Temple–Kato bounds from the top down for a hindered plane rotor

(a) A plane rotor has H = −d²/dθ² + V with V = (1/20) cos θ − (1/20) cos 3θ, on 2π-periodic functions and in units of its rotational constant. E₀ < E₁ < … are its levels among states even in θ. Starting from a crude lower bound on E₂, enclose E₁ and then E₀.
(b) As in (a), with V = (1/10) cos θ − (1/20) cos 3θ.

Bounds are rounded outwards (lower ones down, upper ones up), and energy variances are rounded up. Gaps and percentages come from the rounded numbers as printed.

(a) With c = cos θ ∈ [−1, 1], V = c/5 − c³/5.

Without V, level n is n². Since
  V + 1/8 = −c³/5 + c/5 + 1/8 = (1/5)(c + 1/2)²(1 − c) + (c/20 + 3/40) ≥ 0
min–max gives E₂ ≥ 4 − 1/8 = 31/8.

Write η for a state's mean energy and σ² for its variance. For χ = 1/30 + c, (H − 1)χ = −c⁴/5 − c³/150 + c²/5 + c/150 − 1/30. Averaging over the normalized measure, ⟨cⁿ⁺²⟩/⟨cⁿ⟩ = (n + 1)/(n + 2) and odd moments vanish, so ⟨c²⟩ = 1/2, ⟨c⁴⟩ = 3/8, ⟨c⁶⟩ = 5/16 and ⟨c⁸⟩ = 35/128. Then
  ‖χ‖² = ⟨c² + c/15 + 1/900⟩ = 1/2 + 1/900 = 451/900
  (χ, (H − 1)χ) = ⟨−c⁵/5 − c⁴/75 + 899c³/4500 + c²/75 − 149c/4500 − 1/900⟩ = −1/200 + 1/150 − 1/900 = 1/1800
  ‖(H − 1)χ‖² = ⟨c⁸/25 + c⁷/375 − 1799c⁶/22500 − 2c⁵/375 + 599c⁴/11250 + 7c³/2250 − 299c²/22500 − c/2250 + 1/900⟩ = 7/640 − 1799/72000 + 599/30000 − 299/45000 + 1/900 = 277/720000
so η₁ = 1 + (1/1800)/(451/900) = 903/902 and σ₁² = (277/720000)/(451/900) − (1/902)² < 0.000767. As (H − E₁)(H − 31/8) ≥ 0, E₁ ≥ 903/902 − 0.000767/(31/8 − 903/902) > 1.00084.

Now E₁ ≥ 1 serves in Temple's inequality for the lowest level. For ψ = 1 − c/15, Hψ = c⁴/75 − c³/5 − c²/75 + 2c/15. With the same moments,
  ‖ψ‖² = ⟨c²/225 − 2c/15 + 1⟩ = 1/450 + 1 = 451/450
  (ψ, Hψ) = ⟨−c⁵/1125 + 2c⁴/75 − 224c³/1125 − c²/45 + 2c/15⟩ = 1/100 − 1/90 = −1/900
  ‖Hψ‖² = ⟨c⁸/5625 − 2c⁷/375 + 223c⁶/5625 + 2c⁵/225 − 299c⁴/5625 − 4c³/1125 + 4c²/225⟩ = 7/144000 + 223/18000 − 299/15000 + 2/225 = 1003/720000
so η = (−1/900)/(451/450) = −1/902 and σ² = (1003/720000)/(451/450) − (1/902)² < 0.00139. Thus E₀ ≥ −1/902 − 0.00139/(1 + 1/902) > −0.00250.

Since E₀ ≤ −1/902, also (H + 1/902)(H − E₁) ≥ 0, and χ gives Kato's E₁ ≤ 903/902 + 0.000767/(903/902 + 1/902) < 1.00188.

So −0.00250 ≤ E₀ ≤ −0.00110, a gap of 1.9% of the zero-point energy (0.0756). Numerically (uncertified) E₀ ≈ −0.001387. On the same scale the lower bound misses it by 1.5%, and the upper by 0.38%. The interval 1.00084 ≤ E₁ ≤ 1.00188, around the numerical 1.001207, is 0.10% of the numerical spacing. Note that η₁ ≈ 1.001109 lies below E₁, so it is no upper bound.

(b) With c = cos θ ∈ [−1, 1], V = c/4 − c³/5.

Without V, level n is n². Since
  V + 1/8 = −c³/5 + c/4 + 1/8 = (c + 5/8)²(1/4 − c/5) + (c/64 + 7/256) ≥ 0
min–max gives E₂ ≥ 4 − 1/8 = 31/8.

For χ = 1/20 + c, (H − 1)χ = −c⁴/5 − c³/100 + c²/4 + c/80 − 1/20. Averaging over the normalized measure, ⟨cⁿ⁺²⟩/⟨cⁿ⟩ = (n + 1)/(n + 2) and odd moments vanish, so ⟨c²⟩ = 1/2, ⟨c⁴⟩ = 3/8, ⟨c⁶⟩ = 5/16 and ⟨c⁸⟩ = 35/128. Then
  ‖χ‖² = ⟨c² + c/10 + 1/400⟩ = 1/2 + 1/400 = 201/400
  (χ, (H − 1)χ) = ⟨−c⁵/5 − c⁴/50 + 499c³/2000 + c²/40 − 79c/1600 − 1/400⟩ = −3/400 + 1/80 − 1/400 = 1/400
  ‖(H − 1)χ‖² = ⟨c⁸/25 + c⁷/250 − 999c⁶/10000 − c⁵/100 + 329c⁴/4000 + 29c³/4000 − 159c²/6400 − c/800 + 1/400⟩ = 7/640 − 999/32000 + 987/32000 − 159/12800 + 1/400 = 41/64000
so η₁ = 1 + (1/400)/(201/400) = 202/201 and σ₁² = (41/64000)/(201/400) − (1/201)² < 0.00126. As (H − E₁)(H − 31/8) ≥ 0, E₁ ≥ 202/201 − 0.00126/(31/8 − 202/201) > 1.00453.

Now E₁ ≥ 1 serves in Temple's inequality for the lowest level. For ψ = 1 − c/10, Hψ = c⁴/50 − c³/5 − c²/40 + 3c/20. With the same moments,
  ‖ψ‖² = ⟨c²/100 − c/5 + 1⟩ = 1/200 + 1 = 201/200
  (ψ, Hψ) = ⟨−c⁵/500 + c⁴/25 − 79c³/400 − c²/25 + 3c/20⟩ = 3/200 − 1/50 = −1/200
  ‖Hψ‖² = ⟨c⁸/2500 − c⁷/125 + 39c⁶/1000 + 2c⁵/125 − 19c⁴/320 − 3c³/400 + 9c²/400⟩ = 7/64000 + 39/3200 − 57/2560 + 9/800 = 41/32000
so η = (−1/200)/(201/200) = −1/201 and σ² = (41/32000)/(201/200) − (1/201)² < 0.00126. Thus E₀ ≥ −1/201 − 0.00126/(1 + 1/201) > −0.00623.

Since E₀ ≤ −1/201, also (H + 1/201)(H − E₁) ≥ 0, and χ gives Kato's E₁ ≤ 202/201 + 0.00126/(202/201 + 1/201) < 1.00623.

So −0.00623 ≤ E₀ ≤ −0.00497, a gap of 1.2% of the zero-point energy (0.102). Numerically (uncertified) E₀ ≈ −0.005114. On the same scale the lower bound misses it by 1.1%, and the upper by 0.14%. The interval 1.00453 ≤ E₁ ≤ 1.00623, around the numerical 1.004725, is 0.17% of the numerical spacing.